Band minimum with Rashba spin–orbit coupling, in a hexagonal lattice with plane group p3m1

A spin-½ particle in the infinite plane has H = p² + 0.6 p₁σy − 0.6 p₂σx + V, where p₁ and p₂ are the components of −i∇ along ∇x and across it (on the side of ∇y), and

V = −0.6 C₁
C₁ = sin(3x − 2y) − sin(3x − y) + sin(2x − 3y) − sin(2x + y) − sin(x − 3y) + sin(x + 2y)

The coordinates are the phases bᵢ·r of the cell's reciprocal basis, so ∇² = ∂x² + ∂x∂y + ∂y², with energies in units of ħ²b₁²/2m. Reciprocal vectors G = (h, j) have integer entries, and |G|² = h² + hj + j². Bound its least energy E₁ over all Bloch vectors.

Bounds are rounded outwards (lower ones down, upper ones up), and squared distances are rounded up. Percentages come from the printed numbers.

Term by term V ≥ −(0.6×6) = −3.6, and subdividing the cell proves V ≥ v = −3.12. First bound E₀, the least energy of p² + V, whose eigenfunction is positive and so fully symmetric.

function | t = p² | mean square
f₁ = 1 | 0 | 1
f₂ = cos x + cos y + cos(x − y) | 1 | 3/2
f₃ = cos(2x − y) + cos(x − 2y) + cos(x + y) | 3 | 3/2
f₄ = cos(3x − 2y) + cos(3x − y) + cos(2x − 3y) + cos(2x + y) + cos(x − 3y) + cos(x + 2y) | 7 | 3
f₅ = sin(3x − 2y) − sin(3x − y) + sin(2x − 3y) − sin(2x + y) − sin(x − 3y) + sin(x + 2y) | 7 | 3
f₆ = cos(4x − 2y) + cos(2x − 4y) + cos(2x + 2y) | 12 | 3/2
f₇ = cos 4x + cos 4y + cos(4x − 4y) | 16 | 3/2
f₈ = cos(5x − 4y) + cos(5x − y) + cos(4x − 5y) + cos(4x + y) + cos(x − 5y) + cos(x + 4y) | 21 | 3
f₉ = cos 5x + cos 5y + cos(5x − 5y) | 25 | 3/2
f₁₀ = cos(6x − 3y) + cos(3x − 6y) + cos(3x + 3y) | 27 | 3/2
f₁₁ = cos(6x − 4y) + cos(6x − 2y) + cos(4x − 6y) + cos(4x + 2y) + cos(2x − 6y) + cos(2x + 4y) | 28 | 3

C₁f₁ = f₅
Vf₁ = −0.6 f₅
C₁f₅ = 3 f₁ − f₂ + f₃ − f₄ + f₆ − f₇ + f₈ − f₉ + f₁₀ − (1/2) f₁₁
Vf₅ = −1.8 f₁ + 0.6 f₂ − 0.6 f₃ + 0.6 f₄ − 0.6 f₆ + 0.6 f₇ − 0.6 f₈ + 0.6 f₉ − 0.6 f₁₀ + 0.3 f₁₁

Orthogonal to f₁ and f₅, p² + V ≥ t + v ≥ 1 − 3.12 = −2.12. So E = −2.142 is a lower bound if the Schur complement of p² + V − E on f₁ and f₅ is nonnegative. Each other function lowers that by at most the product of its couplings over t + v − E, which leaves [[a, b], [b, c]], with
a = 2.142
c = 27.426 − 0.54/0.022 − 0.54/2.022 − 1.08/6.022 − 0.54/11.022 − 0.54/15.022 − 1.08/20.022 − 0.54/24.022 − 0.54/26.022 − 0.27/27.022 ≥ 2.242
b = −1.8
As a > 0 and ac ≥ b², E₀ ≥ −2.142. From above, f₁ + u f₅ has energy (−3.6 u + 21 u²)/(1 + 3 u²), and u = 0.084 gives E₀ ≤ −0.151. More functions give −0.15961 ≤ E₀ ≤ −0.15960.

Without V the least energy is min [p² − 0.6 |p|] = −0.09, so E₁ ≥ −3.2100. Multiplying the minimizing spinor plane wave by that eigenfunction gives E₁ ≤ E₀ − 0.09 ≤ −0.2496. Completing squares, H = (p₁ + 0.3σy)² + (p₂ − 0.3σx)² − 0.18 + V. A gauge field, even a matrix one, can't bring the kinetic energy below that of the spinor's modulus, so this diamagnetic inequality gives E₁ ≥ E₀ − 0.18 ≥ −0.3397. Or give a share s of p² to the spin terms and the rest to V, and add the two parts' least energies. These rows include the best of s = 0.1, 0.2, …, 0.9:

s | spin part ≥ | lattice part ≥ | E₁ ≥
0.2 | −0.4500 | −0.2048 | −0.6548
0.4 | −0.2250 | −0.2973 | −0.5223
0.6 | −0.1500 | −0.5927 | −0.7427

V's symmetries, with the spin turned to match, and time reversal leave 1/12 of the zone, a triangle with corners Γ = (0, 0), M = (1/2, 0) and K = (1/3, 1/3). Keep 218 spinor waves, and use H ≥ p² − 0.6 |p| − 3.12 on the rest, with |p| ≥ |G| − max |k|, in a Schur complement at energy 0.4, to get a lower matrix. Cut the domain into cells, and let μ be the lower matrix's least eigenvalue at k, which is at most the lowest band there. For any point c, μ − |k − c|² is concave in k, so its least value at the corners bounds the whole cell. With rounded entries, eight triangles give E₁ ≥ −0.2599:

corners | μ there | c | squared distance to c | least difference
Γ, (1/4, 0), (1/12, 1/12) | −0.1724, −0.2531, −0.2328 | (1/4, 0) | 0.0625, 0, 0.0209 | −0.2537
(1/12, 1/12), (1/4, 0), (1/6, 1/6) | −0.2328, −0.2531, −0.2554 | (0.2, 0.09) | 0.0145, 0.0061, 0.0045 | −0.2599
(1/6, 1/6), (1/3, 1/12), K | −0.2554, −0.2495, −0.2053 | (0.23, 0.17) | 0.0043, 0.0093, 0.0543 | −0.2597
(5/24, 1/12), (7/24, 1/24), (1/6, 1/6) | −0.2540, −0.2553, −0.2554 | (0.23, 0.1) | 0.0012, 0.0037, 0.0043 | −0.2597
(1/4, 0), (7/24, 1/24), (5/24, 1/12) | −0.2531, −0.2553, −0.2540 | (0.26, 0.05) | 0.0031, 0.0009, 0.0021 | −0.2562
(1/4, 0), M, (1/3, 1/12) | −0.2531, −0.2188, −0.2495 | (0.29, 0.03) | 0.0037, 0.0387, 0.0071 | −0.2575
(7/24, 1/24), (1/3, 1/12), (1/6, 1/6) | −0.2553, −0.2495, −0.2554 | (0.23, 0.1) | 0.0037, 0.0093, 0.0043 | −0.2597
(1/3, 1/12), M, K | −0.2495, −0.2188, −0.2053 | (0.33, 0.12) | 0.0013, 0.0229, 0.0463 | −0.2516

Ritz's value at about (0.182, 0.167), found by the bisection below, gives E₁ ≤ −0.255504. The slack is the distance to the best upper bound, as a share of E₀ − E₁ ≈ 0.0959. Now bisect the worst cell repeatedly, each half keeping its parent's bound if that is better. Here the corner values and distances aren't rounded.

method | E₁ ≥ | slack | time
diamagnetic | −0.3397 | 88% | –
sharing, s = 0.4 | −0.5223 | 278% | –
one triangle | −0.2749 | 20% | 50 ms
eight triangles | −0.2595 | 4.2% | 0.5 s
30 triangles | −0.25604 | 0.56% | 2.3 s
120 triangles | −0.255524 | 0.021% | 9.3 s

So −0.255524 ≤ E₁ ≤ −0.255504. At Γ the band is at least −0.1724, so the minimum isn't there. The spin terms gain between 1.06 and 1.07 times what they do without V. At other couplings:

spin–orbit terms times | E₀ − E₁ | without V | a near-best k
0.5 | [0.0238, 0.0239] | 0.0225 | (0.11, 0.06)
1 | [0.0958, 0.0960] | 0.0900 | (0.18, 0.17)
1.5 | [0.2217, 0.2218] | 0.2025 | (0.29, 0.29)